Quantum Max Cut on a graph with 7 vertices and 13 edges

On 7 qubits, hᵢⱼ = (1 − SWAPᵢⱼ)/2 projects on a singlet. Bound the top eigenvalue λ of Σ hᵢⱼ over the 13 edges 1–2, 1–5, 1–7, 2–3, 2–5, 3–4, 3–5, 4–5, 4–6, 4–7, 5–6, 5–7, 6–7.

Bounds are rounded outwards (lower ones down, upper ones up). Percentages come from the printed bounds, and the share of λ that the matching achieves is rounded down.

Any state's score bounds λ from below. A maximum cut, {1,3,6,7} | {2,4,5}, misses 1–7, 2–5, 4–5, 6–7, and scores 9/2 as a product state. Singlets on the matching 1–7, 2–3, 4–6 leave 1/4 on the other edges, and score 3 + 10/4 = 5.5.

From above, a star of d edges has Σh ≤ (d+1)/2, so the positive parts of 2⟨h⟩ − 1 form a fractional matching. Its dual, yᵢ + yⱼ ≥ 1 with y = 1/2 on every vertex, gives λ ≤ (13 + 3.5)/2 = 8.25.

Squares of Hermitian operators are nonnegative, and expand by h² = h and {hᵢⱼ, hᵢₖ} = (hᵢⱼ + hᵢₖ − hⱼₖ)/2. Images are under (1 3)(4 7).
  (7 − 4(h₁₂ + h₁₇) − 3h₁₅)² = 49 − 26(h₁₂ + h₁₇) − 21h₁₅ − 6(h₂₅ + h₅₇) − 8h₂₇, weight 5, 2 images
  (5 − 3(h₁₂ + h₂₃ + h₂₅))² = 25 − 12(h₁₂ + h₂₃ + h₂₅) − 4.5(h₁₃ + h₁₅ + h₃₅), weight 3
  (5 − 2(h₄₆ + h₆₇) − 4h₅₆)² = 25 − 10(h₄₆ + h₆₇) − 16h₅₆ − 4(h₄₅ + h₅₇) − 2h₄₇, weight 9
  (8 − 4(h₁₇ + h₄₇ + h₆₇) − 5h₅₇)² = 64 − 22(h₁₇ + h₄₇ + h₆₇) − 25h₅₇ − 8(h₁₄ + h₁₆ + h₄₆) − 10(h₁₅ + h₄₅ + h₅₆), weight 5, 2 images
  (3 − 2(h₁₂ + h₁₅ + h₂₅))² = 9 − 6(h₁₂ + h₁₅ + h₂₅), weight 12, 2 images
The weighted sum is ≥ 0, with constant 2×5×49 + 3×25 + 9×25 + 2×5×64 + 2×12×9 = 1646. Dropping non-edges, each coefficient of −h should reach 240:
  1–2, 2–3: 5×26 + 3×12 + 12×6 = 238, short by 2 each
  1–5, 3–5: 5×21 + 3×4.5 + 5×10 + 12×6 = 240.5
  1–7, 3–4: 5×26 + 5×22 = 240
  2–5: 2×5×6 + 3×12 + 2×12×6 = 240
  4–5, 5–7: 5×6 + 9×4 + 5×10 + 5×25 = 241
  4–6, 6–7: 9×10 + 5×8 + 5×22 = 240
  4–7: 9×2 + 2×5×22 = 238, short by 2
  5–6: 9×16 + 2×5×10 = 244
Since h ≤ 1, λ ≤ (1646 + 6)/240 < 6.8834.

Diagonalization certifies 6.23544 ≤ λ ≤ 6.23545. Measured from the lower end, the stars are 32% off and these squares 10%. At level k of a hierarchy, a semidefinite program finds the best sum of squares of degree-k polynomials in Paulis or swaps:
  Pauli level 1 (13 moments): λ ≤ 7.7160, 24% off
  swap level 1 (70 moments): λ ≤ 6.4192, 2.9% off
  Pauli level 2 (70 moments): λ ≤ 6.3511, 1.9% off
  swap level 2 (127 moments, 0.9 s): λ ≤ 6.23545, <0.001% off

Uncertified ⟨h⟩ at swap level 1 (in brackets, the top eigenstate), for one edge of each symmetry class: 0.60 (0.51) on 1–2, 0.39 (0.36) on 1–5, 0.73 (0.74) on 1–7, 0.41 (0.53) on 2–5, 0.28 (0.36) on 4–5, 0.50 (0.51) on 4–6, 0.41 (0.20) on 4–7, 0.61 (0.53) on 5–6. The relaxation puts 7.738 on the 21 pairs within {1…7}, where a total spin ≥ 1/2 allows (7 − 1)(7 + 3)/8 = 7.5. That constraint alone gives 6.3077, closing 61% of the gap.

Total spin 7/2 scores 0. For each lower total spin S, the top eigenvalue, and its bound from swap level 1 with ⟨hS²⟩ = S(S+1)⟨h⟩ imposed:
  S = 5/2, irrep [6,1], dimension 7 − 1 = 6: 3.5; bound 3.501
  S = 3/2, irrep [5,2], dimension 21 − 7 = 14: x/2 ≈ 5.207, where x² − 18x + 79 = 0; bound 5.212
  S = 1/2, irrep [4,3], dimension 35 − 21 = 14: x/2 ≈ 6.235, where x³ − 28x² + 253x − 740 = 0; bound 6.293
Only S = 1/2 has a bound reaching λ.

By the printed squares alone, the matching achieves 5.5/6.8834 ≥ 79.9% of λ.